Rabi model with a Kerr term: bounds on ⟨σz⟩

A doublet (σz = ±1, σ₊ = σ₋† = |↑⟩⟨↓|) couples to an untruncated oscillator a. In units of a's quantum,
H = a†a + 1.5σz + 0.2a†²a² + 0.8(a + a†)(σ₊ + σ₋).
Enclose ⟨σz⟩ in the lowest of the states that H connects to |0,↑⟩ (no quanta).

Bounds are rounded outwards (lower ones down, upper ones up), and pivots are rounded down. Widths come from the printed numbers.

aσ₋ annihilates |0,↑⟩, and a†σ₋ and a†σ₊ alternately generate |0,↑⟩, |1,↓⟩, |2,↑⟩, |3,↓⟩, |4,↑⟩, …. In this chain d(n) = ⟨n|H|n⟩ and β(n) = ⟨n−1|H|n⟩², counting sites from 0.
|2j,↑⟩: d(2j) = 2j + 1.5 + 0.2(2j)(2j−1) = 0.8j² + 1.6j + 1.5, β(2j) = 0.64(2j).
|2j+1,↓⟩: d(2j+1) = (2j+1) − 1.5 + 0.2(2j+1)(2j) = 0.8j² + 2.4j − 0.5, β(2j+1) = 0.64(2j+1).
Thus d = 1.5, −0.5, 3.9, 2.7, 7.9, 7.5, 13.5, 13.9, … and β = 0, 0.64, 1.28, 1.92, 2.56, 3.2, 3.84, 4.48, ….

The lowest state is a trial state for H + εσz, whose lowest level therefore obeys E(ε) ≤ E(0) + ε⟨σz⟩. So E(0) is needed from above, and E(±ε) from below. The state ψ = (63, −200, 52, −21, 4) has Σψ² = 47130 and Σdψ² = 5953.5 − 20000 + 10545.6 + 1190.7 + 126.4 = −2183.8, and the links subtract 2(12600√0.64 + 10400√1.28 + 1092√1.92 + 84√2.56) ≥ 46987.5, so ⟨H⟩ ≤ (−2183.8 − 46987.5)/47130 ≤ −1.0433. Its own value of σz, (3969 − 40000 + 2704 − 441 + 16)/47130 ≈ −0.716, is no bound.

For ε = 0.05, d(2j) = 0.8j² + 1.6j + 1.55 and d(2j+1) = 0.8j² + 2.4j − 0.55. For any weight q > 0, a link can lower the energy by at most qψ(n)² + (β/q)ψ(n−1)², by a completed square. So H ≥ diag R, with R(n) = d(n) − q(n) − β(n+1)/q(n+1) and q(0) = 0. The weights q(2j) = 2(2j) and q(2j+1) = 2j+1 give
R(2j) = 0.8j² + 1.6j + 1.55 − 2(2j) − 0.64 = 0.8j² − 2.4j + 0.91,
R(2j+1) = 0.8j² + 2.4j − 0.55 − (2j+1) − 0.32 = 0.8j² + 0.4j − 1.87.
Beyond site 4, R(n) ≥ R(6) = 0.91 ≥ x = −1.0799, so there the pivots of H − x, eliminated inwards by p(n) = d(n) − x − β(n+1)/p(n+1), are at least q(n). From q(5) = 5, rounding down:
p(4): 9.0299 − 3.2/5 → 8.3899
p(3): 3.7299 − 2.56/8.3899 → 3.4247
p(2): 5.0299 − 1.92/3.4247 → 4.4692
p(1): 0.5299 − 1.28/4.4692 → 0.2434
p(0): 2.6299 − 0.64/0.2434 → 0.0004
All are positive, so E(0.05) ≥ −1.0799.

For ε = −0.05, d(2j) = 0.8j² + 1.6j + 1.45 and d(2j+1) = 0.8j² + 2.4j − 0.45. The same q gives R(2j) = 0.8j² − 2.4j + 0.81 and R(2j+1) = 0.8j² + 0.4j − 1.77. Beyond site 4, R(n) ≥ R(6) = 0.81 ≥ x = −1.0081, and from q(5) = 5:
p(4): 8.8581 − 3.2/5 → 8.2181
p(3): 3.7581 − 2.56/8.2181 → 3.4465
p(2): 4.8581 − 1.92/3.4465 → 4.301
p(1): 0.5581 − 1.28/4.301 → 0.2604
p(0): 2.4581 − 0.64/0.2604 → 0.0003
So E(−0.05) ≥ −1.0081.

Hence ⟨σz⟩ ≥ (−1.0799 + 1.0433)/0.05 = −0.732 and ⟨σz⟩ ≤ (−1.0433 + 1.0081)/0.05 = −0.704. With more digits in the energies:
last site kept | ε | lower | upper | width/range of σz
2 | ±0.1 | −1.06 | −0.36 | 0.35
2 | ±0.01 | −4.05 | 2.63 | 3.3
2 | ±0.001 | −34.1 | 32.7 | 33
4 | ±0.1 | −0.733 | −0.701 | 0.016
4 | ±0.01 | −0.740 | −0.696 | 0.022
4 | ±0.001 | −0.92 | −0.51 | 0.21
8 | ±0.1 | −0.731 | −0.704 | 0.014
8 | ±0.01 | −0.7195 | −0.7167 | 0.0014
8 | ±0.001 | −0.71824 | −0.71796 | 1.4e-4

The curvature −E″(0) ≈ 0.27 adds about 0.27|ε| to the width at small ε, while errors in the energies are divided by |ε|. From the row with last site 8 and ε = ±0.001, −0.71824 ≤ ⟨σz⟩ ≤ −0.71796.